Ground-state conditions on ⟨X⟩ for the transverse-field Ising ferromagnet on the diamond lattice, h = 3

Spins 1/2 with Pauli matrices X, Y, Z sit on the infinite diamond lattice. Its 3D cell has two sites (A1, A2), and A2(1,0,0) is A2 shifted by (1,0,0) cells. Each cell's four bonds are equivalent, with J = −1: A1–A2, A1–A2(1,0,0), A1–A2(0,1,0), A1–A2(0,0,−1).
H = Σ J ZᵢZⱼ − h Σ Xᵢ counts each bond once, with h = 3. Bound x, the mean of ⟨X⟩ over the sites, from both sides, for every periodic state that has the least energy per site, e.

Bounds and ranges are rounded outwards (lower ends down, upper ends up). Widths and percentages come from the printed numbers.

Let z be the mean of ⟨ZZ⟩ over the bonds and x that of ⟨X⟩ over the sites. Then e = −2z − 3x. A ground state is stationary, ⟨[H, O]⟩ = 0 for any local O. It is also stable, ⟨P†[H, P]⟩ ≥ 0, as no local operator P can lower its energy (Bratteli–Kishimoto–Robinson). Both conditions are linear in the state, so they survive averaging over symmetries.

Call A1 site 0 and its neighbours A2, A2(1,0,0), A2(0,1,0), A2(0,0,−1) sites 1 to 4. Then
  [H, Z₀]/2i = 3Y₀
  [H, Y₀]/2i = −3Z₀ + X₀Z₁ + X₀Z₂ + X₀Z₃ + X₀Z₄
For P = aZ₀ + ibY₀, stability reads a²(3x) + 2ab(3) + b²(3x + 4z) ≥ 0 for all real a and b. So x > 0 and, since |⟨ZZ⟩| ≤ 1, the determinant gives 3x² + 4x ≥ 3. That alone proves x ≥ 0.535.
Stationarity of Y₀Z₁, with equivalent strings merged, is
  x + 3⟨Y₀Y₁⟩ − 3z + 3⟨X₀Z₁Z₂⟩ = 0.

Any state bounds e from above. These repeat a unit along the given cell vectors, perhaps with commuting or disjoint gates on top, so that interval arithmetic can evaluate them on the infinite lattice.
optimized unit | repeated by | e ≤
two unentangled spins | (1,0,0) (0,1,0) (0,0,1) | −3.125 + 10⁻⁶
two spins with 4 commuting gates exp(−iθSᶻSᶻ), one a bond, in local axes | (1,0,0) (0,1,0) (0,0,1) | −3.1802
one 16-site cluster | (2,−1,0) (1,0,2) (0,2,0) | −3.1581
one 14-site cluster joined by three 4-site and one 2-site gate | (2,−1,0) (1,0,2) (0,2,1) | −3.1818

The matrix ⟨P†Q⟩ over any list of operators is positive semidefinite in every state. A ground state averaged over symmetries keeps its energy, so entries can be equated under translations and 48 point operations, and many vanish or coincide by spin symmetries and time reversal. Optimizing over the remaining entries, or moments, is a semidefinite program, whose dual certificate is verified in interval arithmetic. The list is centred on A1, with 1 included, and reach is the sum of an operator's sites' distances from the centre, in bonds. This positivity uses X, Y, Z to reach 3 (123); H's own bond strings to reach 3 (16); other Pauli strings on bonds to reach 3 (128); products of spins two steps apart to reach 2 (162). Stability uses X, Y, Z to reach 3 (123); bond strings to reach 1 (36). The equations come from those short products O of two listed operators whose commutator needs no new moment. Each row minimizes and maximizes x, and also e where no trial energy is assumed.
row | constraints | moments | equations | x | width, of the possible 2 | e | seconds for x
1 | positivity, and e at most the unentangled state's | 537 | 0 | 0.624 to 0.987 | 18% | ≥ −3.2012 | 4
2 | positivity, and e at most the best trial state's | 537 | 0 | 0.733 to 0.942 | 10% | ≥ −3.2012 | 4
3 | positivity and stationarity, with no trial state | 537 | 24 | −0.941 to 0.941 | 94% | −3.2007 to 3.2007 | 2
4 | row 3, and stability for P on one site | 537 | 24 | 0.731 to 0.941 | 11% | −3.2007 to −3.0123 | 4
5 | row 3, and stability for sums of one-site operators | 564 | 35 | 0.776 to 0.939 | 8.2% | −3.1992 to −3.1227 | 4
6 | row 5, with bond strings in those sums | 648 | 59 | 0.822 to 0.938 | 5.8% | −3.1992 to −3.1683 | 5
7 | row 6 without stationarity | 648 | 0 | 0.814 to 0.942 | 6.4% | −3.2012 to −3.1665 | 5
8 | row 6, and e at most the best trial state's | 648 | 59 | 0.822 to 0.923 | 5.1% | ≥ −3.1992 | 6
9 | row 8 with longer lists | 1610 | 136 | 0.826 to 0.917 | 4.6% | ≥ −3.1944 | 26

A row inherits any bound of a row whose constraints it includes, where that is tighter than its own solve gave. Row 9 takes X, Y, Z to reach 4 (249); H's own bond strings to reach 5 (52); three-spin products to reach 2 (162) for positivity and X, Y, Z to reach 4 (249) for stability. The trial energy alone (row 2) leaves a window of 0.209, stability and stationarity alone (row 6) leave 0.116, and together (row 8) they leave 0.101. With no wavefunction at all, the conditions prove e ≤ −3.1683, which beats the unentangled state but not the best one.

The rows' certificates aren't printed. Row 9 gives the best lower bound on e, and a trial state the best upper one. So −3.1944 ≤ e ≤ −3.1818, which is 0.0568 to 0.0694 below the unentangled state's −3.125. Quantum Monte Carlo on 1024 sites at temperature 1/10 gives an uncertified −3.1887 ± 0.0009.
The result is 0.826 ≤ x ≤ 0.917, from row 9. The unentangled state has 0.750, which is ruled out, and the best trial state has 0.829. Row 8 also bounds other symmetry-averaged means:
mean | proved range
z | 0.207 to 0.363
ZZ on A1–A1(1,0,0) (2 steps apart) | 0.086 to 0.295
ZZ on A1–A2(1,1,0) (3 steps apart) | 0.059 to 0.288
ZZ on A1–A2(−1,0,0) (3 steps apart) | 0.043 to 0.288
ZZ on A1–A1(1,1,1) (4 steps apart) | 0.030 to 0.297
ZZ on A1–A1(1,1,0) (4 steps apart) | 0.032 to 0.291

At other fields, row 6 needs no trial state to give:
h | x | e | width of e's range, relative to its lower end
1 | 0.252 to 0.732 | −2.1259 to −1.3190 | 38%
2 | 0.522 to 0.866 | −2.5149 to −2.2350 | 11%
4 | 0.963 to 0.967 | −4.1291 to −4.1275 | 0.039%
5 | 0.978 to 0.980 | −5.1017 to −5.1013 | 0.0078%
7 | 0.989 to 0.990 | −7.0720 to −7.0718 | 0.0028%